Bounds on the lowest ²B₂ and ⁴B₂ levels of three electrons on charges 3/2, 3/2, 3/2, 3/2 and 1/2 (centred square, R = 1.5 bohr)

Three electrons move in the continuum around fixed point charges: X(2), X(3), X(4) and X(5) go round a square, at a distance R from X(1) at its centre, where R = 1.5. In atomic units Ĥ = h₁ + h₂ + h₃ + 1/r₁₂ + 1/r₁₃ + 1/r₂₃, with h = −∇²/2 − (3/2)/r_X(1) − (3/2)/r_X(2) − (3/2)/r_X(3) − (3/2)/r_X(4) − (1/2)/r_X(5). Energies omit the Coulomb energy among the centres, (3/4)/1.5 + 3·(9/4)/1.5 + 2·(3/4)/2.1213 + 2·(9/4)/2.1213 + (3/4)/3 + (9/4)/3 ≈ 8.828. The point group is C2v, with X(1) at (0, 0, −0.23), X(2) at (0, 1.50, −0.23), X(3) at (0, 0, 1.27) and X(5) at (0, 0, −1.73) and the others placed by symmetry. In each of the sectors ²B₂ (transforming like y) and ⁴B₂, the levels are E₀ ≤ E₁ ≤ …, with each multiplet counted once. Enclose E₀.

Bounds are rounded outwards (lower ones and ρ down, upper ones up). Percentage gaps come from the printed numbers.

The simplest bound unites the centres. With the hydrogen-like g_A = −∇²/2 − 6.5/r_A, h = (3/13)g_X(1) + (3/13)g_X(2) + (3/13)g_X(3) + (3/13)g_X(4) + (1/13)g_X(5), so dropping the repulsion and filling each g's shells gives at least −47.53125 for doublets (1s² 2s) and −31.6875 for quartets (1s 2s 2p). The states of h below −1 are counted by the eigenvalues above 1 of its Birman–Schwinger kernel. Expanding that in 1425 Sturmians, with a bound on the rest, shows that eigenvalue number 29 is at most 0.979, so there are only 28: 12×a₁ + 7×b₂ + 6×b₁ + 3×a₂. Gaussian orbitals |i⟩ approximate those, and 3×b₂ + 5×a₁ + 2×b₁ + a₂ more allow for correlation. Bounds on their residuals prove h ≥ Σ eᵢ|i⟩⟨i| − 1(1 − P), where P projects on all 39. These are the main ones used below, with their radius about the centre of charge, their mean inverse distance from each kind of centre (which shows where they sit) and their e:

orbital | √⟨r²⟩ | ⟨1/r_X(1)⟩ | ⟨1/r_X(2)⟩ | ⟨1/r_X(3)⟩ | ⟨1/r_X(5)⟩ | e
1a₁ | 1.05 | 1.49 | 0.70 | 0.81 | 0.58 | −4.522
1b₂ | 1.60 | 0.74 | 1.02 | 0.52 | 0.49 | −3.531
2a₁ | 1.51 | 0.79 | 0.56 | 1.44 | 0.48 | −3.389
3a₁ | 1.75 | 0.97 | 0.95 | 0.50 | 0.49 | −2.898
1b₁ | 1.7 | 0.74 | 0.53 | 0.58 | 0.47 | −2.611
4a₁ | 2.0 | 0.72 | 0.50 | 0.56 | 0.92 | −2.345
2b₂ | 2.1 | 0.54 | 0.53 | 0.61 | 0.42 | −2.085
1a₂ | 2.3 | 0.52 | 0.52 | 0.43 | 0.40 | −1.905

Without repulsion a configuration has its bare energy, the sum of its e. Bazley's projection restores part of the repulsion: by Cauchy–Schwarz, 1/r₁₂ is at least the operator that is (Q r₁₂ Q)⁻¹ on a set Q of orbital pairs and 0 elsewhere. One use of it is to split Ĥ into pairs, as half the sum of hᵢ + hⱼ + 2/rᵢⱼ. Each term is then above −7.013 (³B₂) as a triplet and −7.481 (¹A₁) as a singlet. That gives (3/4)(−7.013 − 7.481) ≥ −10.871 for doublets, which have on average 3/2 pairs of each kind, and (3/2)(−7.013) ≥ −10.520 for quartets, whose three pairs are all triplets. With the three projected repulsions kept together, a state with an electron outside P is only known to lie above the other two electrons' bound plus that electron's −1. That is a ceiling on the bounds, at −8.202 − 1 = −9.202 for doublets and −7.516 − 1 = −8.516 for quartets. With all pairs in Q, the sectors with the lowest bounds are:

sector | lowest configuration | bare | configurations | E₀ ≥
²B₂ | (1a₁)² 1b₂ | −4.522 − 4.522 − 3.531 = −12.575 | 5108 | −10.598
²A₁ | (1a₁)² 2a₁ | −4.522 − 4.522 − 3.389 = −12.433 | 5332 | −10.409
²B₁ | (1a₁)² 1b₁ | −4.522 − 4.522 − 2.611 = −11.655 | 4768 | −9.723
²A₂ | (1a₁)² 1a₂ | −4.522 − 4.522 − 1.905 = −10.949 | 4552 | −9.250
⁴B₂ | 1a₁ 1b₂ 2a₁ | −4.522 − 3.531 − 3.389 = −11.442 | 2364 | −9.872
⁴A₁ | 1a₁ 2a₁ 3a₁ | −4.522 − 3.389 − 2.898 = −10.809 | 2343 | −9.217
⁴A₂ | 1a₁ 1b₂ 1b₁ | −4.522 − 3.531 − 2.611 = −10.664 | 2200 | −9.115
⁴B₁ | 1a₁ 2a₁ 1b₁ | −4.522 − 3.389 − 2.611 = −10.522 | 2232 | −8.931

The next bare energies in ²B₂ are 1a₁ 1b₂ 2a₁ at −11.442, (1a₁)² 2b₂ at −11.129 and 1a₁ 1b₂ 3a₁ at −10.951. The next bare energies in ⁴B₂ are 1a₁ 1b₂ 3a₁ at −10.951, 1a₁ 1b₂ 4a₁ at −10.398 and 1a₁ 2a₁ 2b₂ at −9.996. With Q limited to pairs of the lowest orbitals (48 s in all), the ceiling and the first two levels' bounds are:

orbitals | ²B₂ ceiling | E₀ ≥ | E₁ ≥ | ⁴B₂ ceiling | E₀ ≥ | E₁ ≥
2 | −9.292 | −10.951 | −10.789 | −8.912 | −10.951 | −10.460
3 | −9.280 | −10.740 | −10.460 | −8.561 | −10.460 | −9.971
4 | −9.257 | −10.701 | −10.343 | −8.541 | −9.957 | −9.887
6 | −9.241 | −10.686 | −10.327 | −8.540 | −9.946 | −9.518
9 | −9.239 | −10.675 | −9.964 | −8.538 | −9.929 | −9.514
13 | −9.234 | −10.654 | −9.774 | −8.528 | −9.909 | −9.479
28 | −9.225 | −10.637 | −9.757 | −8.524 | −9.896 | −9.461
33 | −9.213 | −10.624 | −9.749 | −8.523 | −9.889 | −9.443
39 | −9.202 | −10.598 | −9.721 | −8.516 | −9.872 | −9.421

For a normalized ψ of K symmetrized correlated Gaussians, λ = ⟨Ĥ⟩ is an upper bound and r = (Ĥ − λ)ψ is the residual. If λ < ρ ≤ E₁, then (Ĥ − E₀)(Ĥ − ρ) ≥ 0, which gives Temple's E₀ ≥ λ − ‖r‖²/(ρ − λ). Even with half its kinetic energy, h is certified to stay above −6. So with T the electrons' kinetic energy and any s > 0, Ĥ + c ≥ (T + s)/2 for c = 18 + s/2. Dividing the product by Ĥ + c discounts the residual's short wavelengths, and gives the weighted bound E₀ ≥ λ − μ(ρ + c)/(ρ − λ) for a certified μ ≥ 2⟨r|(T + s)⁻¹|r⟩. Both norms are rounded up far enough to cover the rounding of λ.

²B₂ has ρ = −9.721, s = 5 and c = 20.5:

K | λ | ‖r‖² | μ | Temple's bound | weighted bound | seconds
2 | −10.164 | 5.23 | 0.374 | −22.0 | −19.265 | 0.2
4 | −10.338 | 4.36 | 0.196 | −17.41 | −13.763 | 0.4
8 | −10.453 | 3.93 | 0.113 | −15.83 | −12.117 | 0.8
16 | −10.500 | 2.78 | 0.0563 | −14.07 | −11.280 | 2.1
32 | −10.525 | 1.94 | 0.0224 | −12.94 | −10.826 | 7.2
64 | −10.534 | 1.22 | 0.00898 | −12.04 | −10.654 | 26
128 | −10.5376 | 0.737 | 0.00295 | −11.441 | −10.5766 | 120

In the last row ρ − λ = 0.8166, so the weighted bound subtracts 0.00295·10.779/0.8166 ≤ 0.0390.

⁴B₂ has ρ = −9.421, s = 5 and c = 20.5:

K | λ | ‖r‖² | μ | Temple's bound | weighted bound | seconds
2 | −9.507 | 5.52 | 0.350 | −73.7 | −54.596 | 0.3
4 | −9.700 | 5.21 | 0.186 | −28.4 | −17.086 | 0.5
8 | −9.773 | 3.71 | 0.0913 | −20.4 | −12.647 | 1.2
16 | −9.817 | 2.76 | 0.0447 | −16.79 | −11.068 | 2.4
32 | −9.836 | 1.86 | 0.0174 | −14.32 | −10.301 | 7.9
64 | −9.844 | 1.06 | 0.00558 | −12.35 | −9.991 | 29
128 | −9.8461 | 0.614 | 0.00157 | −11.30 | −9.8871 | 110

In the last row ρ − λ = 0.4251, so the weighted bound subtracts 0.00157·11.079/0.4251 ≤ 0.0410.

Here are the lower bounds together. In brackets is each one's gap to the best upper bound, relative to the ionization energy (the ion's ground energy, from a separate trial function, less this level's upper bound: −8.163 + 10.537 = 2.374 for ²B₂) and the mean electron repulsion (1.503 for ⁴B₂).

method | ²B₂ | ⁴B₂
united centres | −47.532 (1558%) | −31.688 (1453%)
bare | −12.575 (86%) | −11.442 (106%)
pairs | −10.871 (14%) | −10.520 (45%)
Bazley, 39 orbitals | −10.598 (2.5%) | −9.872 (1.7%)
Temple | −11.441 (38%) | −11.30 (97%)
weighted | −10.5766 (1.6%) | −9.8871 (2.7%)
E₀ ∈ | [−10.5766, −10.5376] | [−9.872, −9.8461]

⁴B₂ − ²B₂ is in [0.6656, 0.7305], and the first row whose bound on ⁴B₂ proves that order is "pairs". Adding at least 8.828 for the centres puts ²B₂ above −1.749, at least 1.626 above separated centres with one 1s electron on a charge 3/2, one 1s electron on another charge 3/2 and one 1s electron on another charge 3/2 (−9/8 − 9/8 − 9/8 = −3.375). Adding at least 8.828 for the centres puts ⁴B₂ above −1.044, at least 2.331 above separated centres with one 1s electron on a charge 3/2, one 1s electron on another charge 3/2 and one 1s electron on another charge 3/2. The lowest doublet is ²B₂, as the same methods give ²A₁ ≥ −10.409, ²B₁ ≥ −9.723 and ²A₂ ≥ −9.250. The lowest quartet is ⁴B₂, as the same methods give ⁴A₁ ≥ −9.217, ⁴A₂ ≥ −9.115 and ⁴B₁ ≥ −8.931. The last trial functions have these means, which are not bounds (Σ runs over the electrons or their pairs, and equivalent centres are averaged):

state | kinetic energy | r₁₂ | Σ1/rᵢⱼ | Σ1/r_X(1) | Σ1/r_X(2) | Σ1/r_X(3) | Σ1/r_X(5)
²B₂ | 3.700 | 2.01 | 1.838 | 3.189 | 2.417 | 2.169 | 1.572
⁴B₂ | 4.405 | 2.25 | 1.503 | 2.716 | 2.306 | 2.672 | 1.511